Choosing N-representability conditions beyond P, Q and G: 6 electrons in 6 orbitals of VF(CO)₅ with its V–F bond stretched to 2.50 Å

VF(CO)₅, octahedral at the metal, with its V–F bond stretched from 1.84 to 2.50 Å. Bond lengths in Å: C3–O4 1.15. We keep 6 electrons in 6 atom-centred combinations of RHF/6-31G orbitals, and freeze the other 96. They are 1 = py(C3), 2 = py(O4), 3 = px(C3), 4 = px(O4), 5 = dyz(V), 6 = dxz(V).

H = Σ h_pq E_pq + ½ Σ (pq|rs)(E_pq E_rs − δ_qr E_ps), where E_pq = a_p†a_q + b_p†b_q, and a and b annihilate up and down electrons. Our bounds are for this finite model, defined by these rounded integrals, with h_pq = h_qp, (pq|rs) = (qp|rs) = (rs|pq) and all others zero. All energies are in millihartree.
h11 = −2259, h22 = −2932, h33 = −2263, h44 = −2932, h55 = −1660, h66 = −1656, h12 = −166, h15 = 45, h25 = 10, h34 = −158, h36 = 54, h46 = −3
(11|11) = 643, (11|22) = 377, (11|33) = 579, (11|44) = 369, (11|55) = 266, (11|66) = 266, (22|22) = 837, (22|33) = 372, (22|44) = 753, (22|55) = 171, (22|66) = 170, (33|33) = 652, (33|44) = 381, (33|55) = 262, (33|66) = 267, (44|44) = 840, (44|55) = 171, (44|66) = 170, (55|55) = 567, (55|66) = 587, (66|66) = 713
(12|12) = 5, (13|13) = 34, (14|14) = 1, (15|15) = 4, (23|23) = 1, (24|24) = 43, (25|25) = 1, (34|34) = 5, (36|36) = 2, (56|56) = 23
(11|15) = 12, (11|25) = −1, (11|34) = −4, (11|36) = 1, (22|12) = −10, (22|15) = 8, (22|25) = −12, (22|34) = −13, (22|36) = 1, (22|46) = −2, (33|12) = −1, (33|15) = 10, (33|25) = −1, (33|34) = −4, (33|36) = 1, (44|12) = −9, (44|15) = 8, (44|25) = −11, (44|34) = −15, (44|36) = 1, (44|46) = −2, (55|12) = −5, (55|15) = 17, (55|25) = −6, (55|34) = −4, (55|36) = 13, (55|46) = −2, (66|12) = −5, (66|15) = 19, (66|25) = −7, (66|34) = −5, (66|36) = 19, (66|46) = −3
(12|25) = 1, (12|34) = 3, (13|24) = 4, (13|35) = 1, (13|56) = 2, (14|23) = 1, (14|24) = −1, (15|25) = −1, (15|36) = 2, (16|56) = 1, (23|24) = −1, (24|45) = −1, (25|34) = 1, (35|56) = 1

How cheaply can we bound the energy E of the lowest singlet to within 1.5? The variational 2-RDM (two-electron reduced density matrix) lower bound, or bootstrap, is a semidefinite program. Its unknowns are the one- and two-body moments (expectation values), and it minimizes ⟨H⟩ under conditions that the true state meets. The moments that it finds, the minimizer, need not be those of any state. They can be taken real, and averaged over spin rotations and the changes of orbitals' signs that leave H unchanged. We start with the sum rules ⟨N⟩ = 6, ⟨E_pq N⟩ = 6⟨E_pq⟩ and ⟨S²⟩ = 0, and with ⟨O†O⟩ ≥ 0 for every O that removes two electrons (the P condition), adds two (Q) or moves one (G). At each step we try further conditions, going on to larger ones, up to a limit, if none gains much. We shortlist them by their results, and from that list keep the cheapest that meets the target, or else the cheapest that gains at least nine tenths as much as the best.

For orbital 1, say, α1 = a1†a1, β1 = b1†b1, α1′ = 1 − α1, n1 = E11, m1 = 2 − n1, q1 = n1 − 1, S1 is its spin, and z1, s1 and d1 project on zero, single and double occupation. A configuration lists the number of electrons in each orbital. The upper bound comes from a trial state, here the lowest singlet eigenvector, at −9440.67. Its main configurations, with their weights rounded down, are 021120 23.1%, 110220 17.9%, 111120 14.5%, 121110 12.0%, 020220 9.6%, 120210 5.4%. Numbers are computed in floating point unless they are called proved. Proved bounds are rounded outwards. Unproved energies and gains can be off by 1 in their last digit, as we round them so that they add up. Working uses the printed numbers, an expectation value given without working uses the unrounded moments, and a 0 may be a small number rounded.

Step 1. P, Q and G give −9456.38, which leaves a gap of 15.71. We show a few of the moments, rounded, in units of 10⁻³. We mostly pick ones that differ a lot from the trial state's, or that a test below depends on.
moment | meaning | trial state | minimizer
d6 | dxz(V) doubly occupied | 10 | 17
m5 | holes in dyz(V) | 296 | 427
n6 | electrons in dxz(V) | 31 | 110
s1 | py(C3) singly occupied | 533 | 592
m5n6 | holes in dyz(V) times electrons in dxz(V) | 49 | 186
E63 | an electron from px(C3) to dxz(V) | −81 | −118
E21m1 | an electron from py(C3) to py(O4), times holes in py(C3) | 475 | 442
Against the trial state, the minimizer changes the terms of H that move no electrons by −32.0. Among the others, it saves most on moving an electron from px(C3) to dxz(V) (−5.4).

Erdahl's T1 condition is ⟨O†O + OO†⟩ ≥ 0 for any sum O of products of three annihilators. The three-body terms cancel. T2 is like T1, but for products of a creator followed by two annihilators. The negative eigenvalues of the whole T1 matrix, over spin orbitals, add up to −457 in those units, with most weight on products of the orbitals 125 (11%), 346 (10%), 556 (7%) and 145 (6%). Those of T2 add up to −1892, led by 1†56 (4%), 5†12 (4%), 3†15 (3%) and 5†34 (2%).

To find the numbered tests, we scan thousands of simple inequalities at the minimizer, and pick a few that it breaks, favouring short ones with a large estimated gain.

(1) X = m5 − n6, or 2 less the electrons in dyz(V) and dxz(V), takes integer values, so X² ≥ X.
⟨X⟩ = ⟨m5 − n6⟩ = 427 − 110 = 317
⟨X²⟩ = ⟨m5 + n6 + 2 z5 + 2 d6 − 2 m5n6⟩ = 427 + 110 + 2(29) + 2(17) − 2(186) = 257
⟨½X(X − 1)⟩ = ½(257) − ½(317) = −30, which is impossible. The trial state gives 7.2. Mixing in 30/37.2 ≈ 81% of the trial state would repair it, so alone it can close at most that much of the gap.

(2) This tests the amplitude for moving an electron from py(C3) to py(O4) with the T1 operators u = a1b1a2, v = a1a2b2 and w = a1b1a5, writing (u,v) for ⟨u†v + vu†⟩.
(u,u) = ⟨α1β1α2 + α1′β1′α2′⟩ = ⟨1 − α1 − β1 − α2 + α1β1 + α1α2 + β1α2⟩ = 1000 − 393 − 393 − 762 + 97 + 157 + 323 = 29
(v,v) = ⟨α1α2β2 + α1′α2′β2′⟩ = ⟨1 − α1 − α2 − β2 + α1α2 + α1β2 + α2β2⟩ = 1000 − 393 − 762 − 762 + 157 + 323 + 540 = 103
(w,w) = ⟨α1β1α5 + α1′β1′α5′⟩ = ⟨α5′ + α1β1 − α1α5′ − β1α5′⟩ = 213 + 97 − 190 − 58 = 62
(u,v) = ⟨b2†b1 − b2†b1α1 − b2†b1α2⟩ = 344 − 123 − 291 = −70
(u,w) = ⟨−a2†a5 + a2†a5α1 + a2†a5β1⟩ = −155 + 160 + 28 = 33
(v,w) = ⟨−a2†b2†b1a5⟩ = −41
For O = 4u + 2v − w, (O,O) = 16(29) + 4(103) + 62 + 16(−70) − 8(33) − 4(−41) = −282, which is impossible. The trial state gives 59.

Braces limit O to some orbitals. Three sets in braces give the orbitals for each of O's three factors. Doublet or quartet limits O to that spin. We can ask that a few orbitals have a positive reduced density matrix, with only the electron numbers and spins that the other orbitals can complete. Its higher moments are new unknowns, shared with any other condition on those orbitals.
A condition's cost is its number of Lagrange multipliers: one for an equation or inequality, and r(r + 1)/2 for each spin block with r rows, which makes 2034 for P, Q and G. Its least eigenvalue is that of its matrix at the current minimizer, in the moments' units, with a row for each distinct product of operators. Its gain is the rise in the bound when we add it and solve again. A density matrix has a row for each allowed state. Higher moments are chosen to make the least eigenvalue as large as possible, even where kept conditions share them.
To search for good orbitals for a type of condition, we estimate the gains of many choices, solve with up to three of the most promising, and list the best. Other candidates may just take the orbitals of a numbered test. In all we solve with 15 conditions, and list 8.
condition | cost | least eigenvalue | gain
(1) alone | 1 | – | 5.42
(2) with any coefficients | 6 | −15 | 2.12
(1) for every choice of orbitals | 15 | – | 5.42
T1 on {1}{1,2}{2,5} | 16 | −16 | 2.77
T1 on {1,2,5} | 37 | −18 | 3.58
T2 on {1,2}†{5}{4,6} | 46 | −14 | 2.06
density matrix of {1,5,6} | 105 | −1.4 | 8.65
doublet T2 on {1,2,5,6}†{5}{1,2,5,6} | 406 | −19 | 2.45
We keep the density matrix of {1,5,6}, and the gap falls to 7.06.

Step 2. The unit is now 10⁻⁴.
moment | meaning | trial state | minimizer
n6 | electrons in dxz(V) | 314 | 761
s1 | py(C3) singly occupied | 5331 | 5444
s2 | py(O4) singly occupied | 4116 | 4274
S3·S6 | spin correlation of px(C3) and dxz(V) | −19 | −159
E63 | an electron from px(C3) to dxz(V) | −806 | −1351

The negative eigenvalues of T1 add up to −2066, led by 125 (9%), 346 (8%), 556 (6%) and 236 (5%). Those of T2 add up to −8752, led by 5†12 (4%), 3†15 (3%), 5†23 (2%) and 5†34 (2%).

(3) X = q1 + q2, the electrons in py(C3) and py(O4) less 2, takes integer values, so X² ≥ X.
⟨X⟩ = ⟨q1 + q2⟩ = −2607 + 5295 = 2688
⟨X²⟩ = ⟨2 − s1 − s2 + 2 q1q2⟩ = 20000 − 5444 − 4274 + 2(−3847) = 2588
⟨½X(X − 1)⟩ = ½(2588) − ½(2688) = −50, which is impossible. The trial state gives 45. So alone it can close at most 50/95 ≈ 53% of the gap.

(4) This tests the amplitude for moving an electron from py(C3) to py(O4) with the T1 operators u = a1b1a2, v = a1a2b2 and w = a2a5b5.
(u,u) = ⟨α1β1α2 + α1′β1′α2′⟩ = ⟨1 − α1 − β1 − α2 + α1β1 + α1α2 + β1α2⟩ = 354
(v,v) = ⟨α1α2β2 + α1′α2′β2′⟩ = ⟨1 − α1 − α2 − β2 + α1α2 + α1β2 + α2β2⟩ = 939
(w,w) = ⟨α2α5β5 + α2′α5′β5′⟩ = ⟨α2 − α2α5′ − α2β5′ + α5′β5′⟩ = 5156
(u,v) = ⟨b2†b1 − b2†b1α1 − b2†b1α2⟩ = −597
(u,w) = ⟨a1†b1†b5a5⟩ = 289
(v,w) = ⟨−a1†b2†b5a5⟩ = 234
For O = 11u + 7v − w, (O,O) = 121(354) + 49(939) + 5156 + 154(−597) − 22(289) − 14(234) = −7571, which is impossible. The trial state gives 5696.

We solve with 23 conditions, and list 12.
condition | cost | least eigenvalue | gain
(3) alone | 1 | – | 0.19
(4) with any coefficients | 6 | −44 | 0.20
(1) for every choice of orbitals | 15 | – | 0.00
density matrix of {1,2} | 15 | −6.3 | 0.19
density matrix of {1,2,5} | 105 | −5.8 | 1.11
T1 on {1,2,4,5} | 220 | −67 | 0.70
doublet T2 on {1,2,5}†{3,4,6}{3,4,6} | 378 | −50 | 0.53
T1 on {1,5,6}{1,5,6}{1,2,3,5} | 379 | −69 | 1.07
T2 on {3,4,6}†{1,2,5}{1,2,5} | 423 | −63 | 0.74
density matrix of {1,2,4,5} | 860 | −2.6 | 2.98
T1 on {1,2,3,5,6} | 875 | −77 | 1.54
T2 on {1,3,4,5,6}†{1,2}{1,2,5} | 940 | −57 | 0.66
The last addition has cut the gain of (1) for every choice of orbitals from 5.42 to 0.00. We keep the density matrix of {1,2,4,5}, and the gap falls to 4.08.

Step 3.
moment | meaning | trial state | minimizer
n6 | electrons in dxz(V) | 314 | 603
m5n6 | holes in dyz(V) times electrons in dxz(V) | 488 | 945
S3·S5 | spin correlation of px(C3) and dyz(V) | −29 | −112
E63 | an electron from px(C3) to dxz(V) | −806 | −1156
E65² | a pair from dyz(V) to dxz(V) | −1656 | −1930

The negative eigenvalues of T1 add up to −745, led by 134 (11%), 556 (9%), 346 (5%) and 123 (5%). Those of T2 add up to −3333, led by 5†34 (5%), 3†56 (3%), 1†34 (2%) and 6†56 (2%).

(5) This tests the amplitude for moving an electron from px(C3) to dxz(V) with the T2 operators u = b5†a3a4, v = b5†a4a6 and w = b6†a4a5.
(u,u) = ⟨α3α4β5′ + α3′α4′β5⟩ = ⟨1 − α3 − α4 − β5′ + α3α4 + α3β5′ + α4β5′⟩ = 47
(v,v) = ⟨α4β5′α6 + α4′β5α6′⟩ = ⟨1 − α4 − β5′ − α6 + α4β5′ + α4α6 + β5′α6⟩ = 2852
(w,w) = ⟨α4α5β6′ + α4′α5′β6⟩ = ⟨α4 − α4α5′ − α4β6 + α5′β6⟩ = 5621
(u,v) = ⟨a6†a3 − a6†a3α4 − a6†a3β5′⟩ = −343
(u,w) = ⟨a3†b6†b5a5⟩ = 279
(v,w) = ⟨−a6†b6†b5a5⟩ = 965
For O = 15u + 2v − w, (O,O) = 225(47) + 4(2852) + 5621 + 60(−343) − 30(279) − 4(965) = −5206, which is impossible. The trial state gives 3059. So alone it can close at most 5206/8265 ≈ 63% of the gap.

Occupation probabilities are only the diagonal of a density matrix: each pattern of up and down electrons on the orbitals gets a nonnegative probability.
We solve with 26 conditions, and list 12.
condition | cost | least eigenvalue | gain
(5) alone | 1 | – | 0.13
occupation probabilities of {3,4,6} | 36 | 0.45 | 0.00
T2 on {5,6}†{4}{3,5,6} | 99 | −24 | 0.13
density matrix of {3,4,6} | 105 | −1.3 | 0.10
T1 on {1,3,5,6} | 220 | −42 | 0.37
T1 on {3,4}{3,6}{1,2,5} | 276 | −36 | 0.62
T2 on {1,2,5}†{3,6}{1,2,5} | 837 | −17 | 0.32
density matrix of {1,3,5,6} | 860 | −1.3 | 2.07
T1 on {1,2,3,5,6} | 875 | −45 | 0.51
doublet T2 on {1,3,4,5,6}†{5}{1,3,4,5,6} | 1035 | −20 | 0.11
quartet T2 on {1,2,3,5,6}†{1,4,5,6}{3,4,5,6} | 1275 | −41 | 0.58
all of T1 | 2695 | −48 | 1.69
We keep the density matrix of {1,3,5,6}, and the gap falls to 2.01.

Step 4.
moment | meaning | trial state | minimizer
n6 | electrons in dxz(V) | 314 | 425
m5n6 | holes in dyz(V) times electrons in dxz(V) | 488 | 669
q4m5 | excess electrons in px(O4) times holes in dyz(V) | 928 | 964
S3·S4 | spin correlation of px(C3) and px(O4) | −4032 | −4085
E63 | an electron from px(C3) to dxz(V) | −806 | −894
Against the trial state, the minimizer changes the terms of H that move no electrons by −2.65. Among the others, it saves most on moving an electron from px(C3) to dxz(V) (−1.24), then a pair from dyz(V) to dxz(V) (−0.39).

The negative eigenvalues of T1 add up to −642, led by 134 (9%), 345 (9%), 346 (7%) and 126 (7%). Those of T2 add up to −2628, led by 1†34 (4%), 5†34 (3%), 6†34 (3%) and 2†34 (3%).

(6) This tests the amplitude for moving two electrons from px(C3) and dyz(V) to py(C3) and dxz(V) with the T1 operators u = a3a4a5, v = a1a2a5 and w = a1a4a6.
(u,u) = ⟨α3α4α5 + α3′α4′α5′⟩ = ⟨α5′ + α3α4 − α3α5′ − α4α5′⟩ = 1540 + 21 − 543 − 1002 = 16
(v,v) = ⟨α1α2α5 + α1′α2′α5′⟩ = ⟨α5′ + α1α2 − α1α5′ − α2α5′⟩ = 1540 + 1370 − 1425 − 1478 = 7
(w,w) = ⟨α1α4α6 + α1′α4′α6′⟩ = ⟨1 − α1 − α4 − α6 + α1α4 + α1α6 + α4α6⟩ = 10000 − 3695 − 6712 − 213 + 2640 + 74 + 115 = 2209
(u,v) = ⟨a3†a4†a2a1⟩ = −5
(u,w) = ⟨a1†a6†a5a3⟩ = −244
(v,w) = ⟨a4†a6†a5a2⟩ = 10
For O = 12u + 3v + w, (O,O) = 144(16) + 9(7) + 2209 + 72(−5) + 24(−244) + 6(10) = −1580, which is impossible. The trial state gives 433. So alone it can close at most 1580/2013 ≈ 78% of the gap.

We solve with 11 conditions, and list 6.
condition | cost | least eigenvalue | gain
(6) alone | 1 | – | 0.19
occupation probabilities of {3,4,6} | 36 | 0.28 | 0.00
T1 on {3,4,5,6} | 220 | −7.5 | 0.09
density matrices of all pairs | 225 | 0.59 | 0.00
doublet T2 on {1,2,3,5,6}†{1,3,4}{1,3,6} | 2485 | −16 | 0.21
all of T1 | 2695 | −42 | 0.58
We keep all of T1, and the gap falls to 1.43.

T2′ extends T2 by letting each of its two squares add its own single annihilators, on any of the same orbitals, to O.
These four additions cost 4520, and meet the target. Leaving out each addition in turn would lose 0.00, 0.91, 0.96 and 0.58. So the density matrix of {1,5,6}, the costliest that the target can spare, could now be dropped, which would save 105 and leave a gap of 1.43. For comparison, P, Q and G would leave 5.76 with all of T1 at a cost of 2695, or 0.81 with all of T2′ at a cost of 30201.

For the conditions that we kept, the Lagrange multipliers write H as a constant plus terms with nonnegative expectation values (a sum-of-squares certificate, too long to print). Rounding them and the trial state, checking in exact arithmetic and rounding the result outwards proves −9442.11 ≤ E ≤ −9440.67.
Evaluating the certificate in the trial state shows where the remaining gap is, rounded so as to add up: 0.04 in P, 0.08 in Q, 0.99 in G, 0.10 in the density matrix of {1,2,4,5}, 0.04 in the density matrix of {1,3,5,6} and 0.18 in all of T1. The other condition has under 0.01.